Effective mass along ∇x from the ground state's density, in a simple cubic lattice with space group P4̄3m

In the infinite continuum, H = −∇² + (∇²√ρ)/√ρ has ground state √ρ, where

ρ = 1 − 0.6 C₁ − 0.35 C₂
C₁ = cos x cos y cos z
C₂ = sin 2x sin y sin z + cyclic

For small k along ∇x the lowest band is φ|k|². Bound φ = m/m*, which is also a mean-field condensate's superfluid fraction at this density. “+ cyclic” adds the two images, under x → y → z → x, of all the terms before it in its sum.

Bounds are rounded outwards (lower ones down, upper ones up). Percentages come from the printed numbers.

For periodic u, the state √ρ exp(iκ(x + u)) has energy κ²J, where J = ⟨ρ|∇(x + u)|²⟩ is a mean over the cell. The best u is exact to order κ², so φ = min J. Subdividing the cell proves 0.22 ≤ ρ ≤ 1.78, so φ ≥ 0.22. By Cauchy–Schwarz, any conserved current also gives a lower bound. A uniform one gives φ ≥ 1/⟨1/ρ⟩ ≥ 0.89, and straight streamlines (Leggett) the mean of each line's harmonic mean, φ ≥ 0.89. At fixed x, ρ averages to 1, so no u(x) improves on φ ≤ 1.

Any u has a residual r = ∇·ρ∇(x + u), and correcting it would lower J by exactly ⟨r (−∇·ρ∇)⁻¹ r⟩. Replacing ρ there by its extremes puts the minimum between J − R/0.22 and J − R/1.78, where R = ⟨r (−∇²)⁻¹ r⟩. These 28 waves are needed, with −∇²f = tf:

wave | t | mean square
f₁ = sin x cos y cos z | 3 | 1/8
f₂ = cos 2x sin y sin z | 6 | 1/8
f₃ = cos x sin 2y sin z + cos x sin y sin 2z | 6 | 1/4
f₄ = sin x cos y + sin x cos z | 2 | 1/2
f₅ = sin 2x | 4 | 1/2
f₆ = sin 2y sin z + sin y sin 2z | 5 | 1/2
f₇ = sin 2x cos y cos z | 6 | 1/8
f₈ = sin x cos 2y cos z + sin x cos y cos 2z | 6 | 1/4
f₉ = sin 2x cos 2y + sin 2x cos 2z | 8 | 1/2
f₁₀ = cos 2x sin 2y sin z + cos 2x sin y sin 2z | 9 | 1/4
f₁₁ = cos x sin 2y sin 2z | 9 | 1/8
f₁₂ = sin 3x cos y + sin 3x cos z | 10 | 1/2
f₁₃ = sin x cos 3y + sin x cos 3z | 10 | 1/2
f₁₄ = sin 2x cos 2y cos 2z | 12 | 1/8
f₁₅ = sin 3y sin 2z + sin 2y sin 3z | 13 | 1/2
f₁₆ = sin 3x cos 2y cos z + sin 3x cos y cos 2z | 14 | 1/4
f₁₇ = sin 2x cos 3y cos z + sin 2x cos y cos 3z | 14 | 1/4
f₁₈ = sin x cos 3y cos 2z + sin x cos 2y cos 3z | 14 | 1/4
f₁₉ = sin 4x | 16 | 1/2
f₂₀ = cos 3x sin 2y sin 2z | 17 | 1/8
f₂₁ = cos 2x sin 3y sin 2z + cos 2x sin 2y sin 3z | 17 | 1/4
f₂₂ = sin 3x cos 3y + sin 3x cos 3z | 18 | 1/2
f₂₃ = sin 4x cos 2y + sin 4x cos 2z | 20 | 1/2
f₂₄ = sin 2x cos 4y + sin 2x cos 4z | 20 | 1/2
f₂₅ = sin 3x cos 3y cos 2z + sin 3x cos 2y cos 3z | 22 | 1/4
f₂₆ = sin 2x cos 3y cos 3z | 22 | 1/8
f₂₇ = sin 4x cos 2y cos 2z | 24 | 1/8
f₂₈ = sin 2x cos 4y cos 2z + sin 2x cos 2y cos 4z | 24 | 1/4

∇x·∇C₁ = −f₁ and ∇x·∇C₂ = 2 f₂ + f₃. So u = 0 has r = 0.6 f₁ − 0.7 f₂ − 0.35 f₃ and R = 0.6²×(1/8)/3 + 0.7²×(1/8)/6 + 0.35²×(1/4)/6 ≈ 0.03031, giving 0.862 ≤ φ ≤ 0.983, which gains nothing from below. Next vary u in f₁, f₂ and f₃.

−∇·(C₁∇f₁) = (1/4) f₅ + (1/2) f₉ + (3/4) f₁₄
−∇·(C₂∇f₁) = (1/8) f₆ − (3/8) f₁₀ + (3/8) f₁₁ + (5/8) f₁₅ − (7/8) f₂₀ − (7/8) f₂₁
−∇·(C₁∇f₂) = (3/4) f₁₁ + (5/4) f₂₀
−∇·(C₂∇f₂) = −(1/8) f₄ + (3/8) f₈ + (5/8) f₁₂ + (5/8) f₁₃ − (7/8) f₁₆ − (7/8) f₁₈ + f₁₉ − (9/8) f₂₂ − (5/4) f₂₃ + (11/8) f₂₅ + (3/2) f₂₇
−∇·(C₁∇f₃) = (1/2) f₆ + (3/4) f₁₀ + f₁₅ + (5/4) f₂₁
−∇·(C₂∇f₃) = (1/8) f₄ + (1/2) f₅ + (3/4) f₇ − (3/8) f₈ − (1/2) f₉ + (5/8) f₁₂ − (5/8) f₁₃ − (7/8) f₁₆ − (7/4) f₁₇ + (7/8) f₁₈ − (9/8) f₂₂ − (5/4) f₂₄ + (11/8) f₂₅ + (11/4) f₂₆ + (3/2) f₂₈

With coefficients c₁, c₂ and c₃, J = 1 − 0.15 c₁ + 0.175 c₂ + 0.175 c₃ + 0.375 c₁² + 0.75 c₂² + 1.5 c₃². Near its minimum, u = 0.2 f₁ − 0.12 f₂ − 0.06 f₃ has J ≈ 0.96970 and
r = 0.02 f₂ + 0.01 f₃ + 0.002625 f₄ + 0.0195 f₅ − 0.00925 f₆ − 0.01575 f₇ − 0.007875 f₈ + 0.0705 f₉ − 0.05325 f₁₀ − 0.02775 f₁₁ − 0.039375 f₁₂ − 0.013125 f₁₃ + 0.09 f₁₄ + 0.00775 f₁₅ + 0.055125 f₁₆ + 0.03675 f₁₇ + 0.018375 f₁₈ − 0.042 f₁₉ − 0.15125 f₂₀ − 0.10625 f₂₁ + 0.070875 f₂₂ + 0.0525 f₂₃ + 0.02625 f₂₄ − 0.086625 f₂₅ − 0.05775 f₂₆ − 0.063 f₂₇ − 0.0315 f₂₈.
Then R ≈ 0.00149 (its largest parts being 21% from f₉, 11% from f₂₀ and 11% from f₂₁), so 0.9629 ≤ φ ≤ 0.9689. The best u has the symmetry of ∇x·∇ρ, and all such waves up to a cutoff give:

symmetrized waves in u | J ≤ | φ ≥ | φ ≤ | width/(1 − φ) | time
13 with t ≤ 6 | 0.9697 | 0.9634 | 0.9689 | 17% | 1 ms
29 with t ≤ 12 | 0.9691 | 0.9652 | 0.9686 | 11% | 1 ms
65 with t ≤ 21 | 0.96826 | 0.96740 | 0.96816 | 2.4% | 2 ms
148 with t ≤ 38 | 0.968059 | 0.967949 | 0.968046 | 0.30% | 3 ms
326 with t ≤ 67 | 0.9680297 | 0.9680224 | 0.9680288 | 0.020% | 8 ms
516 with t ≤ 91 | 0.9680280 | 0.9680265 | 0.9680278 | 0.0041% | 17 ms

So 1.0330281 ≤ m*/m ≤ 1.0330296. Second order in ρ − 1 gives 1 − 0.03031, which is provably too high, by about 5.2% of 1 − φ.

Changing the modulation gives:

ρ | second order | certified φ
1 − 0.3 C₁ − 0.175 C₂ | 0.9924 | [0.9923, 0.9924]
1 − 0.35 C₂ | 0.9847 | [0.9840, 0.9841]
1 − 0.6 C₁ | 0.9850 | [0.9845, 0.9846]